Ising chain, with J₁, J₃, J₄, K and h

An infinite chain has spins σ = ±1. The energy is the sum over i of w = J₁σᵢ₋₁σᵢ + J₃σᵢ₋₃σᵢ + J₄σᵢ₋₄σᵢ + Kσᵢ₋₃σᵢ₋₂σᵢ₋₁σᵢ − hσᵢ. Bound the least energy per site, E₀, over all sequences, for (J₁, J₃, J₄, K, h) = (1, 2, 2, −2, 5), (−2, 1, 2, −1, 1) and (5, 9, 7, 5, 7).

A sequence is a walk v → v′ on 16 states, the last four symbols, and w(x) is the cost of appending x. For any function u, u(v′) − u(v) telescopes, so E₀ ≥ min [w + u(v′) − u(v)] over all steps. Any cycle's mean cost is an upper bound, and the best u reaches the minimum mean cycle.

For (1, 2, 2, −2, 5), no step is cheaper than appending + to −−+−, so E₀ ≥ −1 − 2 − 2 − 2 − 5 = −12. Howard's policy iteration chooses one step p from each state, at first the cheapest. It keeps the best cycle, reroutes the states that miss it, and solves u(v) = w − (cycle mean) + u(v′) along p. The next round takes the steps of least w + u(v′). The table gives each round's p, after rerouting, and its u.

v | w(+) | w(−) | p₁ | u₁ | p₂ | u₂ | p₃ | u₃ | p₄ | u₄ | p₅ | u₅
++++ | −2 | 2 | + | 0 | − | 0 | − | 0 | − | 0 | − | 0
+++− | 0 | 0 | + | −8 | − | −16/3 | − | −16/3 | − | −16/3 | − | −16/3
++−+ | 2 | −2 | − | −10 | − | 0 | − | 0 | − | −10/3 | − | −10/3
++−− | −4 | 4 | + | −14 | + | −26/3 | + | −26/3 | + | −26/3 | + | −26/3
+−++ | −2 | 2 | + | −4 | + | −4/3 | + | −4/3 | + | −4/3 | + | −4/3
+−+− | −8 | 8 | + | −10 | − | −4/3 | − | −4/3 | + | −14/3 | + | −14/3
+−−+ | −6 | 6 | + | −12 | + | −8 | + | −8 | + | −8 | + | −8
+−−− | −4 | 4 | + | −18 | + | −38/3 | + | −38/3 | + | −38/3 | + | −38/3
−+++ | −6 | 6 | + | −4 | + | −8/3 | + | −8/3 | + | −8/3 | + | −8/3
−++− | −4 | 4 | + | −12 | + | −2/3 | − | −4/3 | − | −4/3 | + | −4
−+−+ | −2 | 2 | + | −4 | − | 4 | + | 0 | + | 0 | + | 0
−+−− | −8 | 8 | + | −18 | + | −38/3 | + | −38/3 | + | −38/3 | + | −38/3
−−++ | −6 | 6 | + | −8 | + | −16/3 | + | −16/3 | + | −16/3 | + | −16/3
−−+− | −12 | 12 | + | −14 | + | −14/3 | + | −26/3 | + | −26/3 | + | −26/3
−−−+ | −10 | 10 | + | −16 | + | −12 | + | −12 | + | −12 | + | −12
−−−− | −8 | 8 | + | −22 | + | −50/3 | + | −50/3 | + | −50/3 | + | −50/3

Gaps are relative to the full range of the energy per site, from the minimum to the maximum mean cycle, 34/3.
Round 1: repeating (+) gives E₀ ≤ −2. A worst step, ++++ → +++−, gives E₀ ≥ 2 − 8 = −6, a gap of 35%.
Round 2: repeating (−−++++) gives E₀ ≤ −10/3. The worst step, −+−+ → +−++, gives E₀ ≥ −2 − 4/3 − 4 = −22/3, a gap of 35%.
Round 3: repeating (−−++++) gives E₀ ≤ −10/3. The worst step, +−+− → −+−+, gives E₀ ≥ −8 + 4/3 = −20/3, a gap of 29%.
Round 4: repeating (−−++++) gives E₀ ≤ −10/3. The worst step, −++− → ++−+, gives E₀ ≥ −4 − 10/3 + 4/3 = −6, a gap of 24%.
Round 5: repeating (−−++++) gives E₀ ≤ −10/3. Take u = u₅. Then no excess Δ = w + u(v′) − u(v) + 10/3 is negative:

v | u | Δ(+) | Δ(−)
++++ | 0 | 4/3 | 0
+++− | −16/3 | 16/3 | 0
++−+ | −10/3 | 22/3 | 0
++−− | −26/3 | 0 | 10/3
+−++ | −4/3 | 0 | 8/3
+−+− | −14/3 | 0 | 10/3
+−−+ | −8 | 0 | 26/3
+−−− | −38/3 | 0 | 10/3
−+++ | −8/3 | 0 | 20/3
−++− | −4 | 0 | 8/3
−+−+ | 0 | 0 | 2/3
−+−− | −38/3 | 0 | 34/3
−−++ | −16/3 | 0 | 32/3
−−+− | −26/3 | 0 | 34/3
−−−+ | −12 | 0 | 50/3
−−−− | −50/3 | 0 | 34/3

Δ vanishes along ++−− → +−−+ → −−++ → −+++ → ++++ → +++− → ++−−, which repeats (++++−−), so E₀ = (J₁ − J₃ − J₄ + K − h)/3 = −10/3. No other cycle ties. A cheapest fault, …(++++−−) +++++−− (++++−−)…, pays 4/3 on ++++ → ++++. Now vary K alone. As E₀ is concave, certificates at the crossings and limits (not shown) prove the whole table.

a ground state | E₀ | range
(+−) | K − 1 | K ≤ −5/2
(++++−−) | (K − 8)/3 | −5/2 ≤ K ≤ −1
(++++−−−) | (−22 − K)/7 | −1 ≤ K ≤ 5/2
(++++−) | (−10 − 3K)/5 | 5/2 ≤ K ≤ 15/4
(+++−) | (−1 − 2K)/2 | K ≥ 15/4

For (−2, 1, 2, −1, 1), no step is cheaper than appending + to −−−+, so E₀ ≥ −2 − 1 − 2 − 1 − 1 = −7.

v | w(+) | w(−)
++++ | −1 | 1
+++− | 5 | −5
++−+ | 1 | −1
++−− | 3 | −3
+−++ | −1 | 1
+−+− | 1 | −1
+−−+ | −3 | 3
+−−− | 3 | −3
−+++ | −5 | 5
−++− | 1 | −1
−+−+ | −3 | 3
−+−− | −1 | 1
−−++ | −5 | 5
−−+− | −3 | 3
−−−+ | −7 | 7
−−−− | −1 | 1

Write the state as abde. A linear program finds the best polynomial u of each degree.
Karp's algorithm finds the cycle (++++−−−−), which gives E₀ ≤ −7/2. Gaps are relative to the full range, 7.
Degree 1, 4 coefficients: u = d/2 gives E₀ ≥ −6, a gap of 36%.
Degree 2, 10 coefficients: u = (4a + 4b + 4d + 4e − 5ab + 7ae − 10bd + 7be)/8 gives E₀ ≥ −7/2. Then no excess Δ = w + u(v′) − u(v) + 7/2 is negative:

v | u | Δ(+) | Δ(−)
++++ | 15/8 | 5/2 | 0
+++− | −21/8 | 29/2 | 0
++−+ | 27/8 | 4 | 1
++−− | −9/8 | 7 | 0
+−++ | 23/8 | 0 | 1
+−+− | 15/8 | 9/2 | 3/2
+−−+ | −5/8 | 0 | 17/2
+−−− | −13/8 | 7/2 | 0
−+++ | 3/8 | 0 | 11/2
−++− | −5/8 | 17/2 | 2
−+−+ | 15/8 | 3/2 | 13/2
−+−− | 7/8 | 1 | 2
−−++ | −9/8 | 0 | 9
−−+− | 11/8 | 1 | 6
−−−+ | −37/8 | 0 | 33/2
−−−− | −17/8 | 0 | 9/2

Δ vanishes along −−−− → −−−+ → −−++ → −+++ → ++++ → +++− → ++−− → +−−− → −−−−, which repeats (++++−−−−), so E₀ = (J₁ − J₃ − 2J₄)/2 = −7/2. No other cycle ties. A cheapest fault, …(++++−−−−) +++++−−−− (++++−−−−)…, pays 5/2 on ++++ → ++++. Now vary K alone.

a ground state | E₀ | range
(+) | K | K ≤ −7/2
(++++−−−−) | −7/2 | −7/2 ≤ K ≤ 5/2
(++++−−−) | (−22 − K)/7 | 5/2 ≤ K ≤ 17/4
(+++−−−) | (−7 − K)/3 | 17/4 ≤ K ≤ 23/4
(+++−) | (3 − 2K)/2 | K ≥ 23/4

For (5, 9, 7, 5, 7), no step is cheaper than appending + to −−−−, so E₀ ≥ −5 − 9 − 7 − 5 − 7 = −33.

v | w(+) | w(−) | p₁ | u₁ | p₂ | u₂ | p₃ | u₃
++++ | 19 | −19 | − | −38/3 | − | 0 | − | −23/3
+++− | −1 | 1 | + | 0 | − | 8 | − | 0
++−+ | 9 | −9 | − | −16/3 | − | 28 | − | 59/3
++−− | 9 | −9 | − | −112/3 | − | −4 | − | −37/3
+−++ | −9 | 9 | + | −4/3 | + | 18 | + | 26/3
+−+− | −9 | 9 | + | −8/3 | + | 26 | + | 52/3
+−−+ | 1 | −1 | − | −34/3 | − | 22 | + | 7
+−−− | −19 | 19 | + | −104/3 | + | −6 | + | −44/3
−+++ | 5 | −5 | − | 4/3 | + | 16 | − | 19/3
−++− | −15 | 15 | + | −14 | − | 22 | − | 14
−+−+ | −5 | 5 | + | 0 | + | 24 | + | 15
−+−− | −5 | 5 | + | −10 | − | 10 | − | 5/3
−−++ | −23 | 23 | + | −46/3 | + | 4 | + | −16/3
−−+− | −23 | 23 | + | −50/3 | + | 12 | + | 10/3
−−−+ | −13 | 13 | + | −22 | + | 2 | + | −7
−−−− | −33 | 33 | + | −146/3 | + | −20 | + | −86/3

Gaps are relative to the full range, 133/3.
Round 1: repeating (+−+++−) gives E₀ ≤ −19/3. The worst step, +++− → ++−−, gives E₀ ≥ 1 − 112/3 = −109/3, a gap of 68%.
Round 2: repeating (−−−++++) gives E₀ ≤ −11. The worst step, +−−+ → −−++, gives E₀ ≥ 1 + 4 − 22 = −17, a gap of 14%.
Round 3: repeating (−−+++−) gives E₀ ≤ −34/3. Take u = u₃. Then no excess Δ = w + u(v′) − u(v) + 34/3 is negative:

v | u | Δ(+) | Δ(−)
++++ | −23/3 | 91/3 | 0
+++− | 0 | 30 | 0
++−+ | 59/3 | 28/3 | 0
++−− | −37/3 | 119/3 | 0
+−++ | 26/3 | 0 | 77/3
+−+− | 52/3 | 0 | 14/3
+−−+ | 7 | 0 | 20/3
+−−− | −44/3 | 0 | 49/3
−+++ | 19/3 | 7/3 | 0
−++− | 14 | 2 | 0
−+−+ | 15 | 0 | 56/3
−+−− | 5/3 | 35/3 | 0
−−++ | −16/3 | 0 | 161/3
−−+− | 10/3 | 0 | 98/3
−−−+ | −7 | 0 | 104/3
−−−− | −86/3 | 0 | 133/3

Δ vanishes along +−−− → −−−+ → −−++ → −+++ → +++− → ++−− → +−−−, which repeats (+++−−−), so E₀ = (J₁ − 3J₃ − J₄ − K)/3 = −34/3. No other cycle ties. A cheapest fault, …(+++−−−) ++++−−− (+++−−−)…, pays 7/3 on −+++ → ++++. Now vary h ≥ 0 alone.

a ground state | E₀ | range
(+++−−−) | −34/3 | 0 ≤ h ≤ 28/3
(++++−−−) | (−70 − h)/7 | 28/3 ≤ h ≤ 22
(++++−+−) | (−26 − 3h)/7 | 22 ≤ h ≤ 86/3
(++++−) | (6 − 3h)/5 | 86/3 ≤ h ≤ 62
(+) | 26 − h | h ≥ 62